The first electron miniband of a CdTe/CdMgTe superlattice with five layers in 15 nm

At zero in-plane momentum, an electron's envelope u(z) has H = −(d/dz) p (d/dz) + V, with p = (38.1/m) meV nm² for a relative mass m. These model layers repeat without end:

layer | material | d (nm) | V (meV) | m
1 | Cd0.7Mg0.3Te | 1.2 | 360 | 0.12
2 | CdTe | 6 | 0 | 0.1
3 | Cd0.9Mg0.1Te | 2 | 120 | 0.11
4 | Cd0.7Mg0.3Te | 0.8 | 360 | 0.12
5 | CdTe | 5 | 0 | 0.1

Enclose miniband 1 for all Bloch vectors, in meV.

All bounds are rounded outwards (lower ones down, upper ones up). Widths, gaps and percentages come from the printed bounds.

A free (Neumann) cut lets u jump, so it can only lower the levels. A hard (Dirichlet) one forces u = 0, and can only raise them. Neither leaves any dependence on the Bloch vector. Cutting all five interfaces leaves boxes with levels V + p(jπ/d)², from j = 0 if free and j = 1 if hard. Here p ≈ 317.5, 381.0, 346.36, 317.5, 381.0 and pπ²/d² ≈ 2176, 104.5, 854.6, 4896, 150.4. Rounded outwards, the free levels start 0, 0 and the hard ones 105, 151.

Cutting through the middles of layers 1 and 4 leaves two wells.

between layers | lowest free levels ≥ | lowest hard levels ≤
1 and 4 | 37.9, 144.4 | 54.2, 210.4
4 and 1 | 43.0 | 101.6

Sorted, these put miniband 1 in [37.9, 54.2] and miniband 2 above 43.0, which doesn't separate them.

Each level is certified by a count. A layer's solution with end values u and w gives ⟨H − E⟩ = a(u² + w²) − 2buw, where q = √(|E − V|/p), a = pq cot qd and b = pq/sin qd (hyperbolic if E < V). Adding these forms gives an exact Schur complement, a cyclic matrix in which neighbouring interfaces couple by −b (the last by +b if u is antiperiodic). So the levels below E number Σ ⌊qd/π⌋, over layers with E > V, plus that matrix's negative pivots (Wittrick–Williams).

By Floquet theory the bottom of miniband 1 is the first periodic level. At E = 40, with p and q unrounded in the later columns:

layer | E − V | q | qd | a | b
1 | −320 | 1.0039 | 1.205 | 381.69 | 209.98
2 | 40 | 0.3240 | 1.944 | −48.35 | 132.58
3 | −80 | 0.4806 | 0.961 | 223.49 | 149.13
4 | −320 | 1.0039 | 0.803 | 478.75 | 357.21
5 | 40 | 0.3240 | 1.620 | −6.09 | 123.60

From the interface before layer 1, the diagonal is 375.60, 333.34, 175.14, 702.24, 472.66 and the corner entry −123.60. These rounded entries have pivots 376, 216, 93.7, 465, 2.8, of the same signs as the exact ones, so the count is 0 + 0 = 0 and the bottom is above 40.

The top of miniband 1 is the first antiperiodic level. At E = 45:

layer | E − V | q | qd | a | b
1 | −315 | 0.9961 | 1.195 | 380.012 | 210.704
2 | 45 | 0.3437 | 2.062 | −70.049 | 148.499
3 | −75 | 0.4653 | 0.931 | 220.514 | 150.496
4 | −315 | 0.9961 | 0.797 | 477.521 | 357.791
5 | 45 | 0.3437 | 1.718 | −19.463 | 132.378

From the interface before layer 1, the diagonal is 360.549, 309.963, 150.465, 698.035, 458.058 and the corner entry 132.378. These rounded entries have pivots 361, 187, 32.4, −0.33, 16236, of the same signs as the exact ones, so the count is 0 + 1 = 1 and the top is below 45.

Bisecting on the same count gives the levels for each choice of cut:

cut at | bottom ≥ | top ≤ | excess over the last row's width | time
every interface | 0 | 105 | 2056% | –
every barrier | 37.9 | 54.2 | 235% | 0.2 s
middle of layer 1 only | 38.2 | 50.5 | 153% | 90 ms on average
middle of layer 2 only | 37.9 | 64.5 | 446% | –
middle of layer 3 only | 33.3 | 51.1 | 266% | –
middle of layer 4 only | 39.74 | 45.37 | 16% | –
middle of layer 5 only | 39.88 | 45.25 | 10% | –
no cut | 40.04 | 44.91 | – | 69 ms

The free cut in layer 1 loses about 1.8 at the bottom. Adding γu² just after it and subtracting γu² just before it changes nothing in the uncut crystal, but makes the bound 39.52 at γ = 37, 40.04 at γ = 74 and 32.44 at γ = 150 meV nm. These γ are chosen from the uncut crystal's edge state, as about half, once and twice its p(du/dz)/u ≈ 73.8 there.

With no cut, the bottom is also at most 40.05 and the top at least 44.90, so the width lies in [4.85, 4.87]. Miniband 2 starts in [64.66, 64.67], so the gap above lies in [19.75, 19.77].